Spin conditions in density-matrix bounds: S₂O with S1–O–S2 at 90°, (6e, 6o)

The model geometry is C2v, with these bond lengths in Å: each S–O 1.62. Angle: S1–O–S2 129°. From there the angle S1–O–S2 is set to 90°. H is the Coulomb Hamiltonian of 6 electrons in the 6 natural orbitals of a CASSCF/cc-pVDZ solution, averaged equally over ³B₁ and ¹A₁, with 17 inner orbitals (7 a₁, 2 a₂, 2 b₁, 6 b₂) kept full. This finite model is defined by its integrals in double precision, and its lower bounds say nothing about the continuum.

Orbitals (C2v labels; main atomic weights):
1 (a₁): σ(S–O); O 2p 56%, S 3p 36%
2 (b₂): σ(S–O); O 2p 68%, S 3p 30%
3 (a₁): in-plane π*(S–O); S 3p 84%, O 2p 14%
4 (b₁): π*(S–O); S 3p 74%, O 2p 26%
5 (b₂): σ*(S–O); S 3p 54%, O 2p 23%, non-valence 14%
6 (a₁): σ*(S–O); S 3p 47%, O 2p 16%, non-valence 25%

The determinant Φ with occupations |221100⟩ and unpaired spins up lies at −869.5871 hartree. E is H's lowest triplet eigenvalue, in millihartree (mEh) from there, and −E will be called the correlation energy. How much does each way of imposing the spin tighten the lower bound, and can the bounds order the triplet and the singlet of this H?

Energy bounds are rounded outwards (lower ones down, upper ones up). The gaps and percentages that follow come from the printed numbers.

⟨H⟩ is linear in the one- and two-electron density matrices (the moments), so its minimum under conditions that every state obeys is a lower bound, here certified in interval arithmetic. The minimizing moments are called the optimum. With annihilators a, occupations n = a†a and their total N, ⟨B†B⟩ ≥ 0 for any linear combination B of monomials aa (D), a†a† (Q) or a†a (G). For aaa (T1) or a†aa (T2), the three-electron terms cancel in ⟨B†B + BB†⟩ ≥ 0. T2′ is ⟨B†B + CC†⟩ ≥ 0, where C is of type a†aa and B adds single annihilators to it.

Full CI (51 ³B₁ functions) gives a state Ψ with the leading weights |221100⟩ 0.971, |111111⟩ 0.0091, |201120⟩ 0.0071, |021102⟩ 0.0046, |112110⟩ 0.0023, |022101⟩ 0.0016 and occupations 1.973, 1.971, 1.002, 1.000, 0.028, 0.025. Ψ proves E ≤ −60.460 and is numerically exact, so a lower bound's gap to that is its own slack. The lowest singlet (¹A₁, led by |222000⟩ 0.968, |112011⟩ 0.0091) is at most −107.261, the lowest quintet (⁵B₁, led by |211110⟩ 0.814, |121101⟩ 0.172) is at most 582.5 and the lowest septet (⁷B₁, led by |111111⟩ 1.00) is at most 1259.3.

With only ⟨X(N − 6)⟩ = 0, for X = 1 or a†a, every spin is admitted, so the singlet caps the bound at −107.261. ⟨X(S_z − 1)⟩ = 0 admits every S ≥ 1. ⟨S²⟩ = 2 on spin-averaged moments admits mixtures, such as 5/6 singlet and 1/6 septet (5/6×0 + 1/6×12 = 2). Those trial states give 5/6×(−107.261) + 1/6×1259.3 ≈ 120.5, which is above E, so this mixture does no harm. One can also fix ⟨S²⟩ together with any S_z of the triplet. In the top component, S_z = 1, which is Ψ's and has 4 ↑ and 2 ↓ electrons, ⟨S₋S₊⟩ = 2 − 1×2 = 0, so ⟨XS₊⟩ = 0 as well.

Lower bounds on E, with gaps over the correlation energy:
imposed | moments | DQG | DQG+T1 | DQG+T1+T2′ | seconds | ⟨S²⟩ at DQG
no spin | 135 | −109.6 (81%) | −108.2 (79%) | −107.5 (78%) | 0.1/0.2/0.7 | 0.00
S², averaged | 135 | −65.71 (8.7%) | −61.624 (1.9%) | −60.724 (0.44%) | 0.2/0.3/0.8 | 2.00
S_z = 1 alone | 314 | −61.882 (2.4%) | −61.078 (1.0%) | −60.608 (0.24%) | 0.2/0.5/2.4 | 2.00
S², S_z = 0 | 314 | −65.42 (8.2%) | −61.461 (1.7%) | −60.704 (0.40%) | 0.2/0.4/2.6 | 2.00
S², S_z = 1, S₊ | 314 | −61.866 (2.3%) | −61.075 (1.0%) | −60.605 (0.24%) | 0.4/0.6/2.7 | 2.00

The top component closes 73% of the averaged DQG gap. In a true triplet, the projection theorem gives that component's n↑, n↓ = n/2 ± 1/2 ⟨s·S⟩ for an orbital with occupation n and spin s. At the DQG optima (uncertified):
orbital | n↑, n↓ in Ψ | top component | averaged n | averaged ⟨s·S⟩ | implied n↑, n↓
1 | 0.989, 0.984 | 0.988, 0.983 | 1.967 | 0.019 | 0.993, 0.974
2 | 0.986, 0.986 | 0.985, 0.985 | 1.963 | 0.020 | 0.992, 0.972
3 | 0.998, 0.005 | 0.997, 0.005 | 1.061 | 0.958 | 1.010, 0.052
4 | 1.000, 0.000 | 1.000, 0.000 | 0.946 | 0.976 | 0.961, −0.015
5 | 0.014, 0.014 | 0.015, 0.015 | 0.033 | 0.017 | 0.025, 0.008
6 | 0.014, 0.011 | 0.014, 0.012 | 0.030 | 0.009 | 0.020, 0.011
No triplet has n₃↑ = 1.010 or n₄↓ = −0.015.

Even in the top component, the DQG optimum violates T1, for example on orbitals 1, 2 [σ(S–O)] and 5, 6 [σ*(S–O)]. Take B₁ = a₆↑a₂↓a₁↓ and B₂ = a₅↓a₂↓a₂↑ (braces are anticommutators).
rounded mean of | Ψ | DQG
{B₁†, B₁} = n₁↓n₂↓n₆↑ + (1−n₁↓)(1−n₂↓)(1−n₆↑) = 1 − n₁↓ − n₂↓ − n₆↑ + n₁↓n₂↓ + n₁↓n₆↑ + n₂↓n₆↑ | 0.0034 | 0.0036
{B₂†, B₂} = n₂↑n₂↓n₅↓ + (1−n₂↑)(1−n₂↓)(1−n₅↓) | 0.0008 | 0.0001
{B₁†, B₂} = [n₂↓ + (1−n₂↓)]a†₁↓a†₆↑a₅↓a₂↑ = a†₁↓a†₆↑a₅↓a₂↑ | −0.0014 | −0.0023
In the last column the cross term's size exceeds the Cauchy–Schwarz limit √(0.0036×0.0001) = 0.0006. For B = B₁ + 2B₂, ⟨B†B + BB†⟩ = 0.0036 + 4×0.0001 − 4×0.0023 = −0.0052, against 0.0010 in Ψ. Alone, this 2×2 block gives E ≥ −61.824, closing 3.0% of the gap.

There too, the DQG optimum violates T2, for example on orbitals 1, 2 [σ(S–O)] and 5, 6 [σ*(S–O)]. Take B₁ = a†₅↓a₆↑a₅↑ and B₂ = a†₁↓a₅↑a₂↑.
rounded mean of | Ψ | DQG
{B₁†, B₁} = n₅↑(1−n₅↓)n₆↑ + (1−n₅↑)n₅↓(1−n₆↑) = n₅↓ − n₅↑n₅↓ + n₅↑n₆↑ − n₅↓n₆↑ | 0.0035 | 0.0039
{B₂†, B₂} = (1−n₁↓)n₂↑n₅↑ + n₁↓(1−n₂↑)(1−n₅↑) | 0.0008 | −0.0001
{B₁†, B₂} = −[n₅↑ + (1−n₅↑)]a†₁↓a†₆↑a₅↓a₂↑ = −a†₁↓a†₆↑a₅↓a₂↑ | 0.0014 | 0.0023
The last column's −0.0001 for B₂ is already impossible, and the cross term makes it worse. For B = B₁ − 2B₂, ⟨B†B + BB†⟩ = 0.0039 − 4×0.0001 − 4×0.0023 = −0.0057, against 0.0011 in Ψ. Alone, this 2×2 block gives E ≥ −61.820, closing 3.3% of the gap.

With averaged moments, the DQG optimum violates T1, for example on orbitals 2 [σ(S–O)], 4 [π*(S–O)] and 5 [σ*(S–O)]. For B = a₅↑a₄↓a₂↑, {B†, B} = n₂↑n₄↓n₅↑ + (1−n₂↑)(1−n₄↓)(1−n₅↑) = 1 − n₂↑ − n₄↓ − n₅↑ + n₂↑n₄↓ + n₂↑n₅↑ + n₄↓n₅↑ has the mean 0.001 in the averaged Ψ, but −0.004 in that optimum.

The singlet is bounded with averaged moments and ⟨S²⟩ = 0. With the top component's bounds and the two trial energies, that encloses its height above the triplet.
conditions | singlet ≥ | at least | at most
DQG | −109.48 | −109.48 − (−60.460) = −49.020 | −107.261 − (−61.866) = −45.395
DQG+T1 | −108.173 | −108.173 − (−60.460) = −47.713 | −107.261 − (−61.075) = −46.186
DQG+T1+T2′ | −107.454 | −107.454 − (−60.460) = −46.994 | −107.261 − (−60.605) = −46.656
DQG proves that the singlet is the lower of the two in these orbitals, and the last rung pins the splitting to a width of 0.338, or 0.72% of the trial energies' difference.